Sums of squares for the gap of a 5-state chain with a matrix-product ground state

On an infinite chain with the states |0⟩, |1⟩, |2⟩, |3⟩, |4⟩, Ω has amplitudes ⋯A(s₁)A(s₂)⋯, where
A(0) = [[2,0,0], [0,−1,0], [0,0,−1]]
A(1) = [[0,0,2], [2,0,0], [0,1,0]]
A(2) = [[0,0,1], [−1,0,0], [0,1,0]]
A(3) = [[0,1,0], [0,0,2], [−2,0,0]]
A(4) = [[0,1,0], [0,0,−1], [2,0,0]]
In H = Σhᵢ, each h projects 2 adjacent sites on the kernel of their density matrix in Ω. Bound the bulk gap Δ.

All bounds are rounded outwards (lower ones down, upper ones up). The percentage width comes from the printed bounds.

The entries of A(s₁)A(s₂) give the 2-site states that occur in Ω:
(1,1): 4|00⟩ − 4|13⟩ + 4|14⟩ − 2|23⟩ + 2|24⟩ + 2|31⟩ − |32⟩ + 2|41⟩ − |42⟩
(1,2): 2|03⟩ + 2|04⟩ + 2|11⟩ + 2|12⟩ + |21⟩ + |22⟩ − |30⟩ − |40⟩
(1,3): 4|01⟩ + 2|02⟩ − 2|10⟩ − |20⟩ + 2|33⟩ − |34⟩ + 2|43⟩ − |44⟩
(2,1): −2|01⟩ + |02⟩ + 4|10⟩ − 2|20⟩ − 4|33⟩ + 4|34⟩ + 2|43⟩ − 2|44⟩
(2,2): |00⟩ + 2|13⟩ + 2|14⟩ − |23⟩ − |24⟩ + 2|31⟩ + 2|32⟩ − |41⟩ − |42⟩
(2,3): −2|03⟩ + |04⟩ + 4|11⟩ + 2|12⟩ − 2|21⟩ − |22⟩ − 2|30⟩ + |40⟩
(3,1): 2|03⟩ − 2|04⟩ + 2|11⟩ − |12⟩ + 2|21⟩ − |22⟩ − 4|30⟩ + 4|40⟩
(3,2): −|01⟩ − |02⟩ − |10⟩ − |20⟩ − 2|33⟩ − 2|34⟩ + 2|43⟩ + 2|44⟩
(3,3): |00⟩ + 2|13⟩ − |14⟩ + 2|23⟩ − |24⟩ − 4|31⟩ − 2|32⟩ + 4|41⟩ + 2|42⟩
They span 9 of 25 dimensions. Products of length 2 span all 3×3 matrices and 3 sites have exactly 9 zero-energy states. So on any longer stretch those differ only by their end indices, and Ω is the infinite chain's only one. The range of h, split into the parts P that it does not mix, is the orthogonal complement, spanned by these vectors:
P₁: |00⟩ − |14⟩ + |23⟩ + |31⟩; |13⟩ + 2|24⟩; |31⟩ + 2|42⟩; |00⟩ + |24⟩ − |31⟩ + |32⟩ − |41⟩ + |42⟩; |00⟩ + |13⟩ − |14⟩ − 2|23⟩ − 2|32⟩ − |41⟩; |00⟩ − 2|14⟩ − |23⟩ + |24⟩ + 2|32⟩ + |41⟩
P₂: |10⟩ − |20⟩ + |33⟩ + |44⟩; |01⟩ − 2|02⟩ + |20⟩ + |34⟩ + |43⟩; 2|01⟩ + |10⟩ + |20⟩ − 2|33⟩ − |34⟩ − |43⟩; |01⟩ − 2|02⟩ + |10⟩ − 2|20⟩ − |34⟩ − |43⟩ − |44⟩; |01⟩ − |10⟩ − 2|20⟩ − |33⟩ + |34⟩ − 2|43⟩ + |44⟩
P₃: |03⟩ + |04⟩ − |12⟩ − |21⟩ − |22⟩; |03⟩ − |04⟩ + |11⟩ − 2|22⟩ + |30⟩ − |40⟩; |03⟩ − |04⟩ − |11⟩ + |12⟩ − 2|21⟩ + |22⟩ − |30⟩; |04⟩ + |12⟩ + |21⟩ − |22⟩ + 2|30⟩ + 2|40⟩; |04⟩ − |11⟩ + |12⟩ + |21⟩ − 3|22⟩

The transfer map E(X) = ΣA(s)XA(s)ᵀ is [[4,2,5], [5,1,5], [8,2,1]] on X₁₁,X₂₂,X₃₃ and [[−2,1,3], [1,1,−6], [0,3,−2]] on X₁₂,X₂₃,X₃₁ (likewise transposed). From (x + 4)(x + 1)(x − 11)(x³ + 3x² + 17x + 21)² = 0 its top eigenvalue is λ = 11, with left eigenvector L = diag(3, 1, 2) and right R = diag(1, 1, 1). The next in modulus is −4, so the correlation length is 0.989.

One site has density matrix [[15,0,0,0,0], [0,18,6,0,0], [0,6,6,0,0], [0,0,0,15,−7], [0,0,0,−7,12]]/66. A single mode Σₓe^(ikx)(Oₓ − ⟨O⟩)Ω is orthogonal to Ω, so Δ is at most its energy f/S, where f and S are the Fourier sums over all x of ⟨O₀†HOₓ⟩ and of the connected Cₓ = ⟨O₀†Oₓ⟩. Cₓ and S come from unrounded values. The 9 best distinct bounds from the |s⟩⟨t|, with k the best multiple of π/2 or π/3 for each O:
O | ⟨O⟩ | C₀, C₁, C₂ | f | k | S | Δ ≤
|0⟩⟨4| | 0 | 2/11, −7/242, 43/3993 | 0.2039 − 0.01505 cos k | π | 703/2673 | 0.833
|1⟩⟨0| | 0 | 5/22, −5/121, 2/1331 | 0.2052 − 0.01090 cos k | π | 49/162 | 0.715
|1⟩⟨2| | 1/11 | 10/121, −4/363, 10/3993 | 0.0905 − 0.00535 cos k | π | 0.112 | 0.856
|1⟩⟨3| | 0 | 5/22, −6/121, −28/3993 | 0.2351 − 0.05134 cos k | 2π/3 | 0.2979 | 0.876
|3⟩⟨0| | 0 | 5/22, −3/121, −53/3993 | 0.208 − 0.0134 cos k | 2π/3 | 0.278 | 0.773
|3⟩⟨1| | 0 | 3/11, −6/121, −28/3993 | 0.2557 − 0.06198 cos k | 2π/3 | 0.3434 | 0.835
|3⟩⟨2| | 0 | 1/11, −2/363, −3/1331 | 0.08630 − 0.002094 cos k | π | 0.1004 | 0.881
|3⟩⟨4| | −7/66 | 743/4356, −85/4356, 0.00240 | 0.1704 + 0.00009311 cos k | π | 548/2541 | 0.790
|4⟩⟨0| | 0 | 5/22, −7/242, 43/3993 | 0.246 + 0.00926 cos k | π | 0.308 | 0.769
Optimizing a plane wave of one tensor B that replaces the A's on 1, 2, 3 sites (36, 180, 900 parameters, 7 s) gives Δ ≤ 0.200, 0.177, 0.174 at k = 5π/8.

Lower bounds. Let εₘ be the least nonzero level of m consecutive terms with open ends. Terms more than 1 apart commute, so their products are ≥ 0, and ‖h‖ ≤ 1. Squaring the block and adding its translates, as Knabe did, then gives Δ ≥ (mεₘ − 1)/(m − 1), which no length below makes positive. More flexibly, a semidefinite program makes Σᵢⱼhᵢhⱼ/(m − |i − j|) − γΣhᵢ/m + Y⊗1 − 1⊗Y ≥ 0 on the block, where Y acts on the excited states of m − 1 terms, within each class of strings that they connect. Over all translates Y cancels and only distant products are missing, so H² ≥ γH and Δ ≥ γ.
m | largest matrix | εₘ ≥ | unknowns in Y | γ | seconds
2 | 42 | 0.1668 | 51 | fails (≈ −0.36) | 0.05
3 | 209 | 0.1538 | 2301 | 0.116 | 6

What mattered at m = 3. Each version of that inequality is limited by a worst block state (uncertified), whose products at distance 0, 1, … add up to about the best γ, in units of its energy. With Y = 0 it has 32, 52, 16% of its energy on successive terms, whereas Y forces equal shares.
version | % of its energy in the leading parts of h | products by distance | γ
Y = 0 | P₁: 41, P₃: 33, P₂: 26 | 1.000, −1.277, 0.039 | none
no products beyond distance 1 | P₂: 35, P₃: 34, P₁: 31 | 1.000, −1.121 | none
full | P₃: 34, P₂: 34, P₁: 32 | 1.000, −0.965, 0.081 | 0.116
The best trial state puts 32, 32, 36% of its energy in P₁, P₂, P₃.

So 0.116 ≤ Δ ≤ 0.174, a width of 33% of the upper bound. A ring of 6 sites has gap 0.171 (uncertified).